H at the focus of a paraboloid and in an electric field of 0.3: finding a lower bound with a short, complete proof

An electron moves at distance r from a nucleus of charge 1 fixed at the origin. An electric field of 0.3 is parallel to z. A hard wall confines it to r − z ≤ 1.5. E is the ground-state energy. In atomic units
  H = −∇²/2 + V, with V = 3z/10 − 1/r.
A large variational calculation gives a computed E, which guides the searches but is not used in the proofs. The task is to prove a lower bound without a basis set, and to find an upper bound.

The configurations are |z| ≤ r with r − z ≤ 1.5. The lowest state is unique and has no nodes, so it is a function of r and z. With Δ = ∇²,
  |∇r|² = 1, |∇z|² = 1, ∇r·∇z = z/r, Δr = 2/r, Δz = 0.

The local energy of φ = exp(−S) is
  W = Hφ/φ = V + ΔS/2 − |∇S|²/2.
For any state ψ of this form, integration by parts gives ⟨ψ|H − W|ψ⟩ = ∫|∇ψ − ψ∇φ/φ|²/2 ≥ 0, so E ≥ inf W (Barta's inequality). Here S must be finite inside the region. It may have cusps, but no kink across a surface, which would add a delta function to W. To be checked by hand, the proof must be short, so allow at most 30 terms in the numerator of W minus a constant, as one fraction in r and z. Limits are for ε → 0⁺. Proved bounds are rounded outwards.

A beam search adds simple terms to S one at a time, within that limit, with constants sized from the variational calculation. At each step it keeps up to three forms of S, judged by their gap to the computed E and the length of the numerator, and in all it tries about 20. The steps below retrace the winning form, and show in hindsight that all but the last fall short of the final bound. Each new term is compared with others that are picked afterwards, from those that do clearly worse, or from the best few of those that are too long for the search.

Start with S = αr + βz + γ ln(1.5 − r + z), for which
  W = (α − 1)/r + 3z/10 − γ/(r(1.5 − r + z)) − γ/(1.5 − r + z)² + γz/(r(1.5 − r + z)²) − (α − γ/(1.5 − r + z))²/2 − (β + γ/(1.5 − r + z))²/2 − z(α − γ/(1.5 − r + z))(β + γ/(1.5 − r + z))/r.
A search over simple configurations finds a few that bound inf W from above.
  At r = 1.25, z = 0.75 (at 53° to +z), W is W₁ = −α²/2 − 3αβ/5 + 2αγ/5 − β²/2 − 2βγ/5 − 2γ²/5 + 4α/5 − 6γ/5 − 23/40.
  At r = 1, z = 0 (at 90° to +z), W is W₂ = −α²/2 + 2αγ − β²/2 − 2βγ − 4γ² + α − 6γ − 1.
  At r = 1, z = 1 (along +z), W is W₃ = −α²/2 − αβ − β²/2 + α − 2γ/3 − 7/10.
So inf W ≤ 2W₁/5 + W₂/10 + W₃/2 = −α²/2 − 37αβ/50 + 9αγ/25 − β²/2 − 9βγ/25 − 14γ²/25 + 23α/25 − 106γ/75 − 17/25, which is concave. Whatever the coefficients, that is at most 0.34.

Some candidates for a term δf, with all the coefficients optimized (computed):
  f | terms in the numerator | best δ | inf W
  rz | 20 | no gain (meaning under about 1% of what is left to gain)
  z³/r² | 29 | 0.011 | 0.297
  z/(3 + r) | 32 | −2.4 | 0.350
  ln(1 + r − z) | 26 | −0.068 | 0.298
  ln(5 + r²) | 29 | 0.55 | 0.336
  ln(5 + r + z) | 24 | −3.4 | 0.403
  r² − z² | 19 | no gain
The winning form has f = ln(5 + r + z), for which Δf = 10/(r(5 + r + z)²), so that S = αr + βz + γ ln(1.5 − r + z) + δ ln(5 + r + z).
The optimum has α ≈ 1.04, β ≈ 0.605, γ ≈ −1.00 and δ ≈ −3.39. To leave room to round the coefficients, aim for E ≥ 0.4.

Round the coefficients to fractions one at a time, optimizing the rest again. Repeat with larger denominators, and keep the shortest proof found. With S = 21r/20 + 3z/5 − ln(1.5 − r + z) − 17 ln(5 + r + z)/5,
  ∂S/∂r = 21/20 + 1/(1.5 − r + z) − 17/(5(5 + r + z)) = (311 + 29r + 177z − 42r² + 42z²)/(20(3 − 2r + 2z)(5 + r + z))
  ∂S/∂z = 3/5 − 1/(1.5 − r + z) − 17/(5(5 + r + z)) = −(56 − 3r + 5z + 6r² − 6z²)/(5(3 − 2r + 2z)(5 + r + z))
  ΔS = 21/(10r) + 2/(r(1.5 − r + z)) + 2/(1.5 − r + z)² − 2z/(r(1.5 − r + z)²) − 34/(5r(5 + r + z)) + 34/(5(5 + r + z)²) + 34z/(5r(5 + r + z)²)
Multiply W − 0.4 by D = 800r(3 − 2r + 2z)²(5 + r + z)², which is positive, one part at a time:
  D(V − 0.4) = −180000 + 96000r − 312000z + 76000r² + 74800rz − 183200z² − 18880r³ + 49440r²z + 42720rz² − 41600z³ − 12160r⁴ + 14000r³z − 28320r²z² + 38320rz³ − 3200z⁴ − 1280r⁵ + 6720r⁴z − 9920r³z² − 6720r²z³ + 11200rz⁴ + 960r⁵z − 1920r³z³ + 960rz⁵
  DΔS/2 = 186600 + 34800r + 212400z − 58840r² − 34480rz + 142760z² + 23520r³ − 43680r²z − 23520rz² + 43680z³ + 3360r⁴ − 6720r²z² + 3360z⁴
  D|∇S|²/2 = r(311 + 29r + 177z − 42r² + 42z²)² − 8z(311 + 29r + 177z − 42r² + 42z²)(56 − 3r + 5z + 6r² − 6z²) + 16r(56 − 3r + 5z + 6r² − 6z²)²
    = 146897r − 139328z + 12662r² + 113526rz − 91736z² − 14387r³ + 14370r²z + 50189rz² − 10968z³ − 3012r⁴ − 16308r³z − 3804r²z² + 16308rz³ + 6816z⁴ + 2340r⁵ + 2016r⁴z − 4680r³z² − 4032r²z³ + 2340rz⁴ + 2016z⁵
  N = D(W − 0.4) = 6600 − 16097r + 39728z + 4498r² − 73206rz + 51296z² + 19027r³ − 8610r²z − 30989rz² + 13048z³ − 5788r⁴ + 30308r³z − 31236r²z² + 22012rz³ − 6656z⁴ − 3620r⁵ + 4704r⁴z − 5240r³z² − 2688r²z³ + 8860rz⁴ − 2016z⁵ + 960r⁵z − 1920r³z³ + 960rz⁵
Put r = 3/4 + v − 3w/4 and z = −3/4 + v + 3w/4, with v ≥ 0 and 0 ≤ w ≤ 1. Then
  4N = 3wN₁
  N₁ = 52000 + 41600v − 173925w + 8320v² − 114672vw + 171225w² − 52452v²w + 136980vw² − 40500w³ − 10032v³w + 27396v²w² − 32400vw³ + 11520v⁴w − 6480v²w³
    = 300v²w(6 − 5v)² + (2 − 3w)²(8500 + 6790v + 1357v²) + 982vw(5 − 4v)² + (1 − w)(2 − 3w)²(4500 + 3610v + 723v²) + 3872v²w(1 − v)² + 75w + 18vw + 225w² + 8v²w + 60vw² + 90vw³ + 148v⁴w + 27v²w³
In the final forms, every term is a product of squares and of factors that are nonnegative in the allowed ranges, so W ≥ 0.4 everywhere, and E ≥ 0.4.

For an upper bound, try ψ = P exp(−S), with S = α(r + z) and P equal to (1.5 − r + z) times a polynomial. With the parameters optimized (computed), a constant polynomial gives 0.5119.
For one more term in it, 11 candidates are tried. The best, and a few of those that do clearly worse, would give:
  z: 0.4662
  r² − z²: 0.5006
  z²: 0.5009
  r²: 0.4926
  r − z: 0.4851
Keep z.
The other 10 are tried for the next term, and are listed in the same way:
  rz²: 0.4608
  r²z: 0.4597
  rz: 0.4586
  r² − z²: 0.4662
  z²: 0.4632
Keep rz.

Take S = 5(r + z)/11 and P = (1.5 − r + z)(6 + 4z − rz). By the variational principle E ≤ ⟨WP² + |∇P|²/2⟩/⟨P²⟩, where ⟨X⟩ is the mean of X with weight exp(−2S). Here
  W = V + ΔS/2 − |∇S|²/2 = −6/(11r) − 25/121 − 25z/(121r) + 3z/10
  P² = 81 − 108r + 216z + 36r² − 243rz + 216z² + 84r²z − 198rz² + 96z³ − 12r³z + 265r²z²/4 − 68rz³ + 16z⁴ − 11r³z² + 19r²z³ − 8rz⁴ + r⁴z² − 2r³z³ + r²z⁴
  |∇P|²/2 = 90 − 72z/r − 66r − 114z²/r + 162z + 217r²/8 − 86rz − 56z³/r + 955z²/8 − 11r³/2 + 19r²z − 87rz²/2 − 8z⁴/r + 38z³ + r⁴/2 − 2r³z + 6r²z² − 7rz³ + 5z⁴/2
Put r = v + w and z = v − w. The volume element is proportional to v + w, with w from 0 to 0.75 and v from 0 to ∞. Every integrand is then a polynomial times an exponential, and ∫vⁿ exp(−kv) = n!/kⁿ⁺¹.
With the exact means, ⟨P²⟩ ≈ 35.189 and ⟨WP² + |∇P|²/2⟩ ≈ 16.161, which proves E ≤ 0.4593.

Together, 0.4 ≤ E ≤ 0.4593, a window of 0.0593.